A particle in a polyomino of 15 squares with four partitions

· A B C D ·
E F G H I J
K L M N O ·

A to O are unit squares. Walls of zero thickness stand between C and H, between E and F, between F and L and between M and N. Bound the lowest eigenvalue λ of the continuum −∇² in the lettered region, with ψ = 0 on its walls. Is the five-point finite-difference eigenvalue a bound here?

Bounds are rounded outwards (lower ones down, upper ones up). Gaps and percentages come from the printed bounds.

Enlarging the region lowers λ, so the enclosing 6×3 box gives λ ≥ π²(1/36 + 1/9) ≥ 1.370. Rounding it into a disc of the same area 15 also lowers it (Faber–Krahn), so λ ≥ 2.4048²π/15 ≥ 1.211. Along a wall-to-wall chord of length ℓ, the kinetic energy is at least π²/ℓ² per unit probability. Summed over the axis-parallel chords through a point, 1/ℓ² is 1/25 + 1/9 = 34/225 in G and I; 1/16 + 1/9 = 25/144 in B and D; 1/9 + 1/9 = 2/9 in M; 1/25 + 1/4 = 29/100 in F and H; 1/16 + 1/4 = 5/16 in A; 1/9 + 1/4 = 13/36 in K and O; and no less in C, E, J, L and N. So λ ≥ 34π²/225 ≥ 1.491.

The inscribed 2×2 rectangle ABFG gives λ ≤ π²/2 ≤ 4.935. A better trial state mixes the normalized ground states of four rectangles, each extended by zero: u₁ on ABFG (2×2, level 4.935), u₂ on HINO (2×2, level 4.935), u₃ on FGHIJ (5×1, level 10.27) and u₄ on DIO (1×3, level 10.97). Where they overlap, (∫uᵢuⱼ, ∫∇uᵢ·∇uⱼ) is (0.273, 0.784) for u₁u₃; (0.442, 1.27) for u₂u₃; (0.486, 1.74) for u₂u₄; (0.326, 0.488) for u₃u₄. These are rounded to the safe side, and ψ = 4u₁ + 10u₂ + 2u₃ + u₄ has ∫ψ² ≥ 154.072 and ∫|∇ψ|² ≤ 724.606, so λ ≤ 4.704.

Hersch's method gives each shared edge its own number p, and adds p∫ψ² over that edge to the energy on one side and −p∫ψ² on the other, which changes nothing in total. Each square then separates into intervals with these Robin coefficients at their ends (∞ at walls), and λ is at least the lowest square's level. The table gives each interval's two coefficients and its ground state, with rounded constants and coordinates measured within the square, and adds up the exact levels, each rounded down.

square | x ends: ground state | y ends: ground state | level ≥
A | (∞, −0.6): sin(1.05x) | (−0.2, ∞): sin(1.43(1−y)) | 1.10 + 2.05 = 3.15
B | (0.6, 2.4): sin(1.43(1−x) + 0.54) | (−0.6, ∞): sin(1.05(1−y)) | 2.04 + 1.10 = 3.14
C | (−2.4, −1.9): cosh(2.59(1−x) − 0.94) | (∞, ∞): sin(πy) | −6.69 + 9.86 = 3.17
D | (1.9, ∞): sin(2.27(1−x)) | (−1.6, ∞): sinh(1.43(1−y)) | 5.14 − 2.04 = 3.10
E | (∞, ∞): sin(πx) | (−2.6, ∞): sinh(2.57(1−y)) | 9.86 − 6.61 = 3.25
F | (∞, −0.9): sin(0.542x) | (∞, 0.2): sin(1.69y) | 0.29 + 2.85 = 3.14
G | (0.9, 0.6): cos(1.15x − 0.67) | (1.7, 0.6): cos(1.33y − 0.91) | 1.31 + 1.77 = 3.08
H | (−0.6, −0.2): cosh(0.953(1−x) − 0.21) | (1, ∞): sin(2.03(1−y)) | −0.91 + 4.11 = 3.20
I | (0.2, 2.6): sin(1.27(1−x) + 0.45) | (0.4, 1.6): cos(1.23y − 0.31) | 1.61 + 1.51 = 3.12
J | (−2.6, ∞): sinh(2.57(1−x)) | (∞, ∞): sin(πy) | −6.61 + 9.86 = 3.25
K | (∞, −1.7): sinh(1.55x) | (∞, 2.6): sin(2.40y) | −2.42 + 5.74 = 3.32
L | (1.7, −2.5): cosh(2.51x + 0.83) | (∞, ∞): sin(πy) | −6.29 + 9.86 = 3.57
M | (2.5, ∞): sin(2.38(1−x)) | (∞, −1.7): sinh(1.55y) | 5.66 − 2.42 = 3.24
N | (∞, 0.4): sin(1.79x) | (∞, −1): y | 3.20
O | (−0.4, ∞): sin(1.26(1−x)) | (∞, −0.4): sin(1.26y) | 1.59 + 1.59 = 3.18

Hence λ ≥ 3.08, set by G. Subdividing tightens this. Each row below uses the optimal p on its grid for the lower bound, and Rayleigh–Ritz with piecewise biquadratic functions for the upper one. Graded parts grow as 1:3:5:… from both ends.

parts per side | numbers p | functions | lower | upper | gap/upper | time
1 | 17 | 34 | 3.15 | 3.99 | 21% | 7 ms
2 equal | 94 | 188 | 3.36 | 3.90 | 14% | 20 ms
4 equal | 428 | 856 | 3.54 | 3.84 | 7.8% | 40 ms
8 equal | 1816 | 3632 | 3.65 | 3.81 | 4.2% | 0.1 s
8 graded | 1816 | 3632 | 3.721 | 3.787 | 1.7% | 0.1 s
16 graded | 7472 | 14944 | 3.760 | 3.781 | 0.56% | 0.6 s

The certificate's 3.08 closes 69% of the gap between the chords' 1.491 and the upper bound 3.781.

On a box, the five-point Laplacian always underestimates λ. On this region it gives, in floating point:

spacing | inner points | eigenvalue | verdict
1/2 | 34 | 4.183 | too high
1/3 | 96 | 4.115 | too high
1/4 | 188 | 4.052 | too high
1/6 | 462 | 3.973 | too high
1/8 | 856 | 3.928 | too high
1/12 | 2004 | 3.881 | too high
1/16 | 3632 | 3.856 | too high
1/24 | 8328 | 3.830 | too high

So it is not a lower bound here.